Electrons at fillings 1/9, 3/10 and 1/2 of the n = 1 Landau level, with Rytova–Keldysh screening

Spin-polarized electrons on the infinite plane are confined to the n = 1 Landau level, with ν particles per flux quantum. Lengths are in magnetic lengths ℓ, and energies in e²/ℓ. The sheet is polarizable, with screening length 1.5. The pair potential is v(r) = ∫₀^∞ exp(−z) dz/√(r² + 2.25z²), with transform v̂(k) = 2π/(k(1 + 1.5k)). The level's form factor is F = 1 − (1/2)x, with x = k². We bound ε, the least interaction energy per particle less the uniform mean field, in this projected model.

Bounds are rounded outwards: lower ones and their terms down, and upper ones (the trial states' energies) up. Gaps and percentages come from the printed numbers.

The guiding centres Rⱼ have a structure factor s = ⟨|Σⱼ exp(ik·Rⱼ)|²⟩/N ≥ 0, averaged over angles and without the mean density's peak. Write x = k² and [f] = ∫s f exp(−x/2) dx. A particle has on average aₘ = 2ν − 2(−1)ᵐ + [Lₘ] ≥ 0 partners of relative angular momentum m, with Laguerre's Lₘ(x). The statistics make aₘ = 0 for even m. With U = (1 − (1/2)x)² v̂/(4π), ε = ε₀ + [U]/2, where ε₀ = −½∫U exp(−x/2) dx = −0.24976, rounded down. Since s ≥ 0, any W ≤ U has [W] ≤ [U]. A certificate is a W whose moment the constraints bound from below. Interval arithmetic proves each inequality for all x > 0.

Those are the pair constraints. For three-fermion operators O, ⟨O†O + OO†⟩ ≥ 0 gives matrix conditions on the same unknowns. T2 is for a pair with odd m and a hole with angular momentum j about it, up to some m + j. Its diagonal is aₘ/4 + [ψ] ≥ 1, where ψ = 2(i!/(i + l)!) xˡ Lᵢ⁽ˡ⁾(x)² exp(−x/2), i = min(m, j) and l = |m − j|. T1 is for three particles, up to some total angular momentum, and starts with 3a₁ + a₃ ≥ 16 − 16/(3ν).

ν = 1/9.
W = 0.1282L₀ + 0.0744L₁ + 0.0703L₂ + 0.0374L₃ + 0.0196L₄ + 0.0103L₅ + 0.0045L₆ + 0.0017L₇ = 0.3464 − 0.496x + 0.5063x²/2 − 0.3683x³/6 + 0.1981x⁴/24 − 0.073x⁵/120 + 0.0164x⁶/720 − 0.0017x⁷/5040 ≤ U

x | 0.5 | 1 | 2 | 3.9 | 7 | 9.5 | 15
U | 0.1930 | 0.0500 | 0 | 0.0577 | 0.2377 | 0.4057 | 0.8010
W | 0.1545 | 0.0498 | −0.0101 | 0.0574 | 0.2203 | 0.3999 | 0.4324

So [W] = 0.1976 − 0.6928ν + 0.0744a₁ + 0.0374a₃ + 0.0103a₅ + 0.0017a₇, and ε ≥ −0.24976 + 0.06031 = −0.18945.

ν = 3/10. Use T2 for m = 1 and j = 2, with ψ = x(2 − x)² exp(−x/2). The optimum with pair constraints alone violates it, with a₁/4 + [ψ] = 0.909.
W = 0.0191L₀ + 0.00325L₁ + 0.0153L₂ + 0.0018L₃ + 0.013ψ = 0.03945 − 0.03925x + 0.0207x²/2 − 0.0018x³/6 + 0.013ψ ≤ U

x | 0.5 | 1 | 1.9 | 4 | 7.2 | 12.6
U | 0.1930 | 0.0500 | 0.0003 | 0.0625 | 0.2507 | 0.6256
W | 0.0338 | 0.0181 | 0.0003 | 0.0570 | 0.2506 | 0.6217

So [W] = 0.0717 − 0.0789ν + 0.0018a₃ + 0.013(a₁/4 + [ψ] − 1), and ε ≥ −0.24976 + 0.02401 = −0.22575.

ν = 1/2. Use T2 for m = 1 and j = 2, with ψ = x(2 − x)² exp(−x/2). The optimum with pair constraints alone violates it, with a₁/4 + [ψ] = 0.700.
W = 0.0259L₀ + 0.010025L₁ + 0.0168L₂ + 0.002L₃ + 0.0161ψ = 0.054725 − 0.049625x + 0.0228x²/2 − 0.002x³/6 + 0.0161ψ ≤ U

x | 0.5 | 1 | 1.7 | 4 | 7.3 | 13
U | 0.1930 | 0.0500 | 0.0029 | 0.0625 | 0.2572 | 0.6546
W | 0.0468 | 0.0259 | 0.0027 | 0.0522 | 0.2561 | 0.6419

So [W] ≥ 0.03339 + 0.0161(a₁/4 + [ψ] − 1) + 0.002(3a₁ + a₃ − 16/3), and ε ≥ −0.24976 + 0.01669 = −0.23307.

Upper bounds come from Hartree–Fock states. Uniform occupation gives νε₀, and each density wave adds its direct energy less its exchange.

State | ν = 1/9 | ν = 3/10 | ν = 1/2
uniform occupation | −0.0277 | −0.0749 | −0.1248
stripes | −0.1503 (period 6.9) | −0.1935 (period 5.2) | −0.2128 (period 5.1)
triangular Wigner crystal | −0.1785 | −0.2066 | −0.2125
triangular crystal of 2-particle bubbles | −0.1166 | −0.1999 | −0.2164
triangular crystal of 3-particle bubbles | – | −0.1771 | −0.2138

Optimized lower bounds follow, first from the pair constraints up to a given m, and last with one group of them left out.

Constraints | ν = 1/9 | ν = 3/10 | ν = 1/2 | Time
s ≥ 0 alone | −0.2498 | −0.2498 | −0.2498 | –
m ≤ 1 | −0.2498 | −0.2498 | −0.2498 | 0.06 s
m ≤ 3 | −0.2100 | −0.2271 | −0.2358 | 0.06 s
m ≤ 5 | −0.1956 | −0.2265 | −0.2358 | 0.09 s
m ≤ 7 | −0.1890 | −0.2261 | −0.2358 | 0.1 s
m ≤ 11 | −0.1846 | −0.2260 | −0.2357 | 0.1 s
m ≤ 15 | −0.1840 | −0.2259 | −0.2356 | 0.1 s
m ≤ 19 | −0.1840 | −0.2258 | −0.2355 | 0.1 s
pairs and T1 to 15 | −0.1840 | −0.2258 | −0.2315 | 0.2 s
pairs and T2 to 4 | −0.1840 | −0.2255 | −0.2330 | 0.1 s
pairs and T2 to 10 | −0.1840 | −0.2227 | −0.2305 | 0.3 s
pairs and T1 to 15 and T2 to 16 | −0.1840 | −0.2205 | −0.2289 | 1.1 s
m ≤ 19 without the statistics' zeros | −0.1840 | −0.2261 | −0.2358 | –
m ≤ 19 without aₘ ≥ 0 | −0.2249 | −0.2302 | −0.2358 | –

With gaps relative to the best trial state's gain over uniform occupation:
At ν = 1/9, −0.1840 ≤ ε ≤ −0.1785 (3.6%); T1 and T2 add nothing visible to the pair constraints.
At ν = 3/10, −0.2205 ≤ ε ≤ −0.2066 (11%); T1 and T2 close 28% of the gap that pairs leave.
At ν = 1/2, −0.2289 ≤ ε ≤ −0.2164 (14%); T1 and T2 close 35% of the gap that pairs leave.

The first amplitudes at the relaxations' optima are uncertified, and 0 means under 0.0005.

m | 1 | 3 | 5 | 7
pseudopotential Vₘ | 0.333 | 0.263 | 0.210 | 0.180
ν = 1/9: aₘ with pair constraints | 0 | 0 | 0 | 0
with T1 and T2 | 0 | 0 | 0 | 0
in the best trial state | 0 | 0.0007 | 0.01 | 0.06
ν = 3/10: aₘ with pair constraints | 0 | 0 | 3.73 | 2.56
with T1 and T2 | 0.36 | 0 | 2.68 | 1.28
in the best trial state | 0.17 | 1.05 | 1.92 | 1.68
ν = 1/2: aₘ with pair constraints | 1.49 | 0 | 5.07 | 1.72
with T1 and T2 | 1.42 | 1.11 | 3.06 | 2.05
in the best trial state | 1.45 | 1.64 | 2.28 | 2.47